Closed-form bounds for a C₂₄H₁₆ hydrocarbon with five hexagons in the Hubbard model

The molecule is C₂₄H₁₆, with the SMILES c1ccc(-c2cc3cc4ccccc4cc3c3ccccc23)cc1. Its 24 carbons, numbered in that order, have one π orbital each, and the 28 bonds are 1–2–…–22, 23–24, 1–24, 4–23, 5–22, 7–16, 9–14 and 17–22. The Hamiltonian is H = −t Σ hᵢⱼ + U Σ nᵢ↑nᵢ↓, where hᵢⱼ = Σσ (c†ᵢσ cⱼσ + h.c.) hops along a bond. Here t = 1 and U = 3, so energies are in units of t.

We bracket E₀, the lowest energy of this finite lattice model with 24 π electrons, from the bond graph and its spectrum. Working figures are rounded, while bounds come from interval arithmetic.

Bounds are rounded outwards (lower ones down, upper ones up), and working figures to the nearest. Gaps and percentages come from the printed bounds, and a percentage after “at least” is rounded down.

The graph is bipartite, with the 12 atoms 1, 3, 5, 7, 9, 11, 13, 15, 17, 19, 21 and 23 on one sublattice and 12 on the other, so by Lieb's theorem the ground state has spin 0. Its adjacency matrix A has no zero eigenvalues, and the eigenvalues are ±x, where y = x² solves y¹² − 28y¹¹ + 338y¹⁰ − … + 196 = 0. So x = 2.528416, 2.245778, 2.053255, 1.754151, 1.559544, 1.352814, 1.185132, 1 (three times), 0.655172 and 0.417873. Dropping the repulsion gives E₀ ≥ −2Σx ≥ −33.505.

At half filling the repulsion equals 1.5Σ(nᵢ − 1)². Give each atom all of its repulsion and half of each hop. Its d neighbours act as one orbital with hopping √d/2, so that star's lowest energy is 0.75 − √(0.5625 + d). With 16 of degree 2 and eight of degree 3, E₀ ≥ −16×0.8508 − 8×1.1375 = −22.7128.

Langer and Mattis's bound splits H − 18 by spin, into two copies of Tσ + 0.75Σsᵢ(nᵢσ − ½), where Tσ is one spin's hopping and sᵢ = 2nᵢ,−σ − 1 = ±1 is conserved. With s the diagonal matrix of those signs, each is at least −½tr√(A² + 0.5625 − 0.75(As + sA)). Changing sign on one sublattice reverses only the last term, so by concavity it can be dropped:
E₀ ≥ 18 − tr√(A² + 0.5625) ≈ 18 − 2(2.6373 + 2.3677 + 2.1859 + 1.9078 + 1.7305 + 1.5468 + 1.4025 + 3×1.2500 + 0.9959 + 0.8586) = −20.7660, and the certified bound is E₀ ≥ −20.766.

Counting closed walks avoids the eigenvalues. From tr A² = 56, Jensen's inequality gives E₀ ≥ 18 − 24√(7/3 + 0.5625) ≥ −22.842. The graph has 28 bonds, 40 two-bond paths, 58 three-bond paths, eight three-armed stars and five 6-cycles, so tr A⁴ = 2×28 + 4×40 = 216 and tr A⁶ = 2×28 + 12×40 + 6×58 + 12×8 + 12×5 = 1040. The Gauss rule with these moments of y = x² has nodes at the roots of 32y² − 201y + 181, 1.0895 and 5.1918, with weights 16.7229 and 7.2771. It can only overestimate √(y + 0.5625), whose fourth derivative is negative, so E₀ ≥ −20.951, which recovers 91% of the 2.076 that Jensen lost.

For upper bounds, let the two spins fill the negative levels of −A with opposite staggered potentials ±Δ. At Δ = 0.8, with ω = √(x² + Δ²), each eigenvalue ±x contributes −x²/ω to the hopping energy and Δ/ω to the total staggered moment.

x | eigenvalues | ω | x²/ω | Δ/ω
2.528416 | 2 | 2.652 | 2.411 | 0.302
2.245778 | 2 | 2.384 | 2.116 | 0.336
2.053255 | 2 | 2.204 | 1.913 | 0.363
1.754151 | 2 | 1.928 | 1.596 | 0.415
1.559544 | 2 | 1.753 | 1.387 | 0.456
1.352814 | 2 | 1.572 | 1.164 | 0.509
1.185132 | 2 | 1.430 | 0.982 | 0.559
1.000000 | 6 | 1.281 | 0.781 | 0.625
0.655172 | 2 | 1.034 | 0.415 | 0.774
0.417873 | 2 | 0.903 | 0.193 | 0.886

The hopping energy is −29.040, and the moment per atom is m = 0.5396. Each atom's double occupancy is (1 − mᵢ²)/4, and uneven moments only lower the total, so this spin-density wave's repulsion is at most 18(1 − m²) ≈ 12.759, and E₀ ≤ −16.281. A self-consistent unrestricted determinant reaches −16.322, with |n↑ − n↓| = 0.63 (8), 0.62 (6, 15), 0.60 (10), 0.59 (13), 0.58 (3, 18, 21, 23), 0.57 (1, 11, 12), 0.56 (2, 19, 20, 24), 0.51 (5), 0.48 (4, 16), 0.47 (7, 17, 22) and 0.46 (9, 14) on the atoms in brackets.

The free determinant Φ can also be mixed with Σ(nᵢ↑ − ½)(nᵢ↓ − ½)Φ. Φ's bond orders pᵢⱼ = (sign A)ᵢⱼ run from 0.387 on 4–5 to 0.731 on 10–11. Before rounding, they have Σp⁴ = 4.16031 over all pairs and Σp³ = 6.38376 over bonds. By Wick's theorem the new state has norm² v = (24 + 2×4.16031)/16 = 2.02004, and lies (33.50427 + 2×6.38376)/(4v) = 5.72659 above Φ. This two-state mixture has about −15.50427 + 2.863295 − √(2.863295² + 9v), and gives E₀ ≤ −17.777.

A product of singlets puts the six-electron ground state on the hexagons {1, 2, 3, 4, 23, 24}, {7, 8, 9, 14, 15, 16} and {17, 18, 19, 20, 21, 22} (at most −4.4333 each) and the two-electron one on 5–6, 10–11 and 12–13 (1.5 − √6.25 = −1.0000 each). The other seven bonds average to zero, so E₀ ≤ −16.299.

With the two-state mixture, −20.766 ≤ E₀ ≤ −17.777, a gap of 17% of that state's binding energy from separate atoms. A matrix-product state of bond dimension 200 reaches −19.007, so at least 41% of that gap is on the upper side. Redoing the closed-form constructions at other U, with Δ retuned (to 0, the free determinant, for U ≤ 2), gives:

U | E₀ ≥ | ≤ spin-density wave | ≤ two-state mixture | ≤ product of singlets | gap to the best of these
0.5 | −30.676 | −30.504 | −30.591 | −27.122 | 0.28%
1 | −28.176 | −27.504 | −27.837 | −24.487 | 1.2%
2 | −24.024 | −21.504 | −22.675 | −19.936 | 5.9%
4 | −18.176 | −12.879 | −13.006 | −13.491 | 35%
8 | −11.779 | −6.841 | 5.634 | −7.560 | 56%
16 | −6.631 | −3.479 | 42.439 | −3.919 | 69%